A waveguide of width 4 with three bulges

x | 0 | 4 | 6 | 8 | 9 | 10 | 11 | 13 | 17 | 19 | 22 | 26 | 28
ceiling | 4 | 6 | 8 | 6 | 4 | 5 | 8 | 6 | 3 | 5 | 5 | 2 | 4
floor | 0 | 0 | 0 | 0 | 0 | 0 | 0 | 0 | 0 | 0 | 0 | 0 | 0

Two hard walls run straight between these heights, and level beyond them. Bound the eigenvalues λₙ of −∇² below the continuum.

Bounds are rounded outwards (lower ones down, upper ones up), and all levels with the potential V are rounded down. Gaps and percentages come from the printed numbers.

The continuum's edge is π²/16 = 0.6168503. A cross-section of width w costs at least V = π²/w², so the lowest level of −f″ + Vf is a lower bound. Trial states f(x) times the local transverse ground state instead see W = V + (π²(a² + ab + b²)/3 + (a − b)²/4)/w², where a and b are the floor's and ceiling's slopes. So every level of −f″ + Wf is an upper bound (Born–Huang).

x | w | a, b | Ww²
0 to 4 | 4 to 6 | 0, 1/2 | 13π²/12 + 1/16 = 10.75
4 to 6 | 6 to 8 | 0, 1 | 4π²/3 + 1/4 = 13.41
6 to 8 | 8 to 6 | 0, −1 | 4π²/3 + 1/4 = 13.41
8 to 9 | 6 to 4 | 0, −2 | 7π²/3 + 1 = 24.03
9 to 10 | 4 to 5 | 0, 1 | 4π²/3 + 1/4 = 13.41
10 to 11 | 5 to 8 | 0, 3 | 4π² + 9/4 = 41.73
11 to 13 | 8 to 6 | 0, −1 | 4π²/3 + 1/4 = 13.41
13 to 17 | 6 to 3 | 0, −3/4 | 19π²/16 + 9/64 = 11.86
17 to 19 | 3 to 5 | 0, 1 | 4π²/3 + 1/4 = 13.41
19 to 22 | 5 | 0, 0 | π² = 9.870
22 to 26 | 5 to 2 | 0, −3/4 | 19π²/16 + 9/64 = 11.86
26 to 28 | 2 to 4 | 0, 1 | 4π²/3 + 1/4 = 13.41

At the energy edge − κ², the solution that decays on the left starts with f′/f = κ. By Sturm, a level lies lower exactly if f has a node or ends with f′/f < −κ. In unit steps, integrate with each step's least V at κ = 0.61, and with its largest W at κ = 0.39. The integration carries unrounded values.

to x | w there | least V | f′/f | largest W | f′/f
1 | 9/2 | 0.487 | 0.533 | 0.672 | 0.428
2 | 5 | 0.395 | 0.448 | 0.531 | 0.347
3 | 11/2 | 0.326 | 0.367 | 0.430 | 0.231
4 | 6 | 0.274 | 0.291 | 0.356 | 0.095
5 | 7 | 0.201 | 0.191 | 0.372 | −0.0002
6 | 8 | 0.154 | 0.081 | 0.274 | −0.205
7 | 7 | 0.154 | −0.011 | 0.274 | −0.523
8 | 6 | 0.201 | −0.056 | 0.372 | −1.344
9 | 4 | 0.274 | −0.028 | 1.502 | node
10 | 5 | 0.395 | 0.118 | 0.838 | –
11 | 8 | 0.154 | 0.022 | 1.669 | –
12 | 7 | 0.154 | −0.070 | 0.274 | –
13 | 6 | 0.201 | −0.123 | 0.372 | –
14 | 21/4 | 0.274 | −0.106 | 0.430 | –
15 | 9/2 | 0.358 | 0.003 | 0.586 | –
16 | 15/4 | 0.487 | 0.227 | 0.843 | –
17 | 3 | 0.702 | 0.522 | 1.318 | –
18 | 4 | 0.617 | 0.583 | 1.490 | –
19 | 5 | 0.395 | 0.467 | 0.838 | –
20 | 5 | 0.395 | 0.422 | 0.395 | –
21 | 5 | 0.395 | 0.403 | 0.395 | –
22 | 5 | 0.395 | 0.394 | 0.395 | –
23 | 17/4 | 0.395 | 0.391 | 0.657 | –
24 | 7/2 | 0.546 | 0.491 | 0.968 | –
25 | 11/4 | 0.806 | 0.682 | 1.568 | –
26 | 2 | 1.305 | 0.978 | 2.965 | –
27 | 3 | 1.097 | 0.931 | 3.352 | –
28 | 4 | 0.617 | 0.690 | 1.490 | –

The first ends above −0.61 with no node, so no level is below 0.2447. The second has a node, so λ₁ ≤ 0.4648. These and finer steps give these levels, where with V only the first is a bound:

step | levels with V | with W
1 | 0.2564, 0.3587, 0.5039, 0.5507 | 0.4564
1/4 | 0.2900, 0.3872, 0.5379, 0.5794 | 0.4146, 0.5668, 0.61458
1/32 | 0.3009, 0.3974, 0.5481, 0.5881 | 0.4037, 0.5466, 0.6046

Cutting off a lead 1.5 widths down with a Robin wall of coefficient κ leaves a tail that costs at least its threshold minus κ². So λₙ is at least the smaller of that and the cut region's n-th level, which finite elements bound by Lehmann–Goerisch. The same functions, with tails that decay at the rate κ, give upper bounds. Binding is the edge minus the upper bound.

n | κ | lower | upper | binding/edge | gap/binding
1 | 0.5072 | 0.359450 | 0.359471 | 41.7% | 0.0082%
2 | 0.3999 | 0.456846 | 0.456859 | 25.9% | 0.0081%
3 | 0.168 | 0.588601 | 0.588608 | 4.58% | 0.025%
4 | 0.04013 | 0.615205 | 0.615236 | 0.26% | 1.9%

Neumann cuts at x = 0 and 28 leave level 5 at or above 0.8166, so exactly four levels lie below the edge. Of the binding energies of the first three, in steps of 1/32, V gives 123%, 137% and 243%, and W gives 83%, 44% and 43%.